Sharing out the kinetic energy in HeH₄⁵⁺ as a piece of the face-centred cubic lattice

Nuclei 1–5, of charges 2, 1, 1, 1, 1, are fixed at (0,0,1), (1,0,0), (2,0,1), (3,1,1) and (4,1,0), in units of 0.6/√2. An electron in ℝ³, at distances r₁, …, r₅ from them, has H = −½Δ − 2/r₁ − 1/r₂ − 1/r₃ − 1/r₄ − 1/r₅ in atomic units. How well do fragments of fewer than 5 nuclei bound its ground energy E from below?

Bounds are rounded outwards (lower ones down, upper ones up). Gaps, and the percentages of them closed, come from the printed bounds.

The point group is C₁, and no two sites are equivalent. The distances are
site | to 1 | to 2 | to 3 | to 4 | to 5
1 | 0 | 0.6 | 0.849 | 1.34 | 1.8
2 | 0.6 | 0 | 0.6 | 1.04 | 1.34
3 | 0.849 | 0.6 | 0 | 0.6 | 1.04
4 | 1.34 | 1.04 | 0.6 | 0 | 0.6
5 | 1.8 | 1.34 | 1.04 | 0.6 | 0

If H is an average of Hamiltonians with charges on fewer sites, E is at least the average of their ground energies, since H's ground state is a trial state for each of these fragments. Single atoms do best with charge 6 each and the weights 1/3, 1/6, 1/6, 1/6 and 1/6, which gives E ≥ −18. For more sites, a search with linear programs picks weights, and charges in steps of 0.5. Beyond pairs it skips some sets of sites, favouring the most spread out. Pairs are certified in spheroidal coordinates, larger fragments by Birman–Schwinger.

With nearest-neighbour pairs:
−½Δ − 4/r₁ − 2/r₂ (sites 0.6 apart) ≥ −11.490, weight 1/2
−½Δ − 4/r₃ − 2/r₄ (sites 0.6 apart) ≥ −11.490, weight 1/4
−½Δ − 2/r₄ − 4/r₅ (sites 0.6 apart) ≥ −11.490, weight 1/4
The charges add up: (1/2)(4) = 2 on {1}; (1/2)(2) = 1 on {2}; (1/4)(4) = 1 on {3}; (1/4)(2) + (1/4)(2) = 1 on {4}; (1/4)(4) = 1 on {5}. So E ≥ −(1/2)(11.490) − (1/4)(11.490) − (1/4)(11.490) ≥ −11.490.

With all pairs:
−½Δ − 3/r₁ − 3/r₃ (sites 0.849 apart) ≥ −8.868, weight 1/3
−½Δ − 3/r₁ − 3/r₄ (sites 1.34 apart) ≥ −7.145, weight 1/3
−½Δ − 3/r₂ − 3/r₅ (sites 1.34 apart) ≥ −7.145, weight 1/3
The charges add up: (1/3)(3) + (1/3)(3) = 2 on {1}; (1/3)(3) = 1 on {2}; (1/3)(3) = 1 on {3}; (1/3)(3) = 1 on {4}; (1/3)(3) = 1 on {5}. So E ≥ −(1/3)(8.868) − (1/3)(7.145) − (1/3)(7.145) ≥ −7.720.

With triples:
−½Δ − 1.5/r₁ − 2/r₂ − 2/r₄ (sites 0.6, 1.34, 1.04 apart) ≥ −6.365, weight 1/2
−½Δ − 2.5/r₁ − 2/r₃ − 2/r₅ (sites 0.849, 1.8, 1.04 apart) ≥ −7.234, weight 1/2
The charges add up: (1/2)(1.5) + (1/2)(2.5) = 2 on {1}; (1/2)(2) = 1 on {2}; (1/2)(2) = 1 on {3}; (1/2)(2) = 1 on {4}; (1/2)(2) = 1 on {5}. So E ≥ −(1/2)(6.365) − (1/2)(7.234) ≥ −6.800.

With quadruples:
−½Δ − 1.5/r₁ − 1/r₂ − 1.5/r₃ − 0.5/r₅ (sites 0.6, 0.849, 1.8, 0.6, 1.34, 1.04 apart) ≥ −5.043, weight 1/22
−½Δ − 1.5/r₁ − 1/r₂ − 1.5/r₃ − 1.5/r₅ ≥ −5.851, weight 3/22
−½Δ − 2/r₁ − 1/r₂ − 1.5/r₃ − 2/r₅ ≥ −7.115, weight 2/11
−½Δ − 2/r₁ − 1/r₂ − 2/r₃ − 1.5/r₅ ≥ −7.681, weight 1/11
−½Δ − 2/r₁ − 1.5/r₂ − 2/r₄ − 0.5/r₅ (sites 0.6, 1.34, 1.8, 1.04, 1.34, 0.6 apart) ≥ −6.636, weight 4/11
−½Δ − 2.5/r₁ − 1.5/r₃ − 1.5/r₄ − 0.5/r₅ (sites 0.849, 1.34, 1.8, 0.6, 1.04, 0.6 apart) ≥ −6.896, weight 2/11
The charges add up: (1/22)(1.5) + (3/22)(1.5) + (2/11)(2) + (1/11)(2) + (4/11)(2) + (2/11)(2.5) = 2 on {1}; (1/22)(1) + (3/22)(1) + (2/11)(1) + (1/11)(1) + (4/11)(1.5) = 1 on {2}; (1/22)(1.5) + (3/22)(1.5) + (2/11)(1.5) + (1/11)(2) + (2/11)(1.5) = 1 on {3}; (4/11)(2) + (2/11)(1.5) = 1 on {4}; (1/22)(0.5) + (3/22)(1.5) + (2/11)(2) + (1/11)(1.5) + (4/11)(0.5) + (2/11)(0.5) = 1 on {5}. So E ≥ −(1/22)(5.043) − (3/22)(5.851) − (2/11)(7.115) − (1/11)(7.681) − (4/11)(6.636) − (2/11)(6.896) ≥ −6.686.

All 5 nuclei together, with 8 Sturmian shells each, give −6.562 ≤ E ≤ −6.536 in 1.6 s. Gaps are measured from −6.536.
fragments | site sets tried | lower | gap/(−E) | previous gap closed | added time
atoms | 5 | −18 | 175% | – | –
nearest-neighbour pairs | 4 | −11.490 | 76% | 57% | 0.4 s
all pairs | 10 | −7.720 | 18% | 76% | 0.5 s
triples | 7 | −6.800 | 4.0% | 78% | 7.6 s
quadruples | 4 | −6.686 | 2.3% | 43% | 22 s

By weight, the chosen pairs are 1.18 apart, against 0.981 over all 10 pairs. Searching again without one pair takes −7.720 to −7.926 for {1,3}, −7.751 for {1,4} and −7.751 for {2,5}. The pair bound lets each fragment choose its own state, with these uncertified moments:
state | ⟨−½Δ⟩ | ⟨1/r⟩ at 1 | ⟨1/r⟩ at 2 | ⟨1/r⟩ at 3 | ⟨1/r⟩ at 4 | ⟨1/r⟩ at 5
{1,3}, charges 3, 3 | 4.65 | 2.25 | – | 2.25 | – | –
{1,4}, charges 3, 3 | 3.94 | 1.85 | – | – | 1.85 | –
{2,5}, charges 3, 3 | 3.94 | – | 1.85 | – | – | 1.85
all 5 | 2.6 | 1.83 | 1.83 | 1.72 | 1.16 | 0.809
On average they pay 4.18 of kinetic energy for 11.9 of attraction, where the real state pays 2.6 for 9.1.

The nuclei repel by at least 15.96, so the −11.490 from nearest-neighbour pairs, unlike the atoms' bound, puts this geometry above −2, the energy of He⁺ and 4 distant bare nuclei.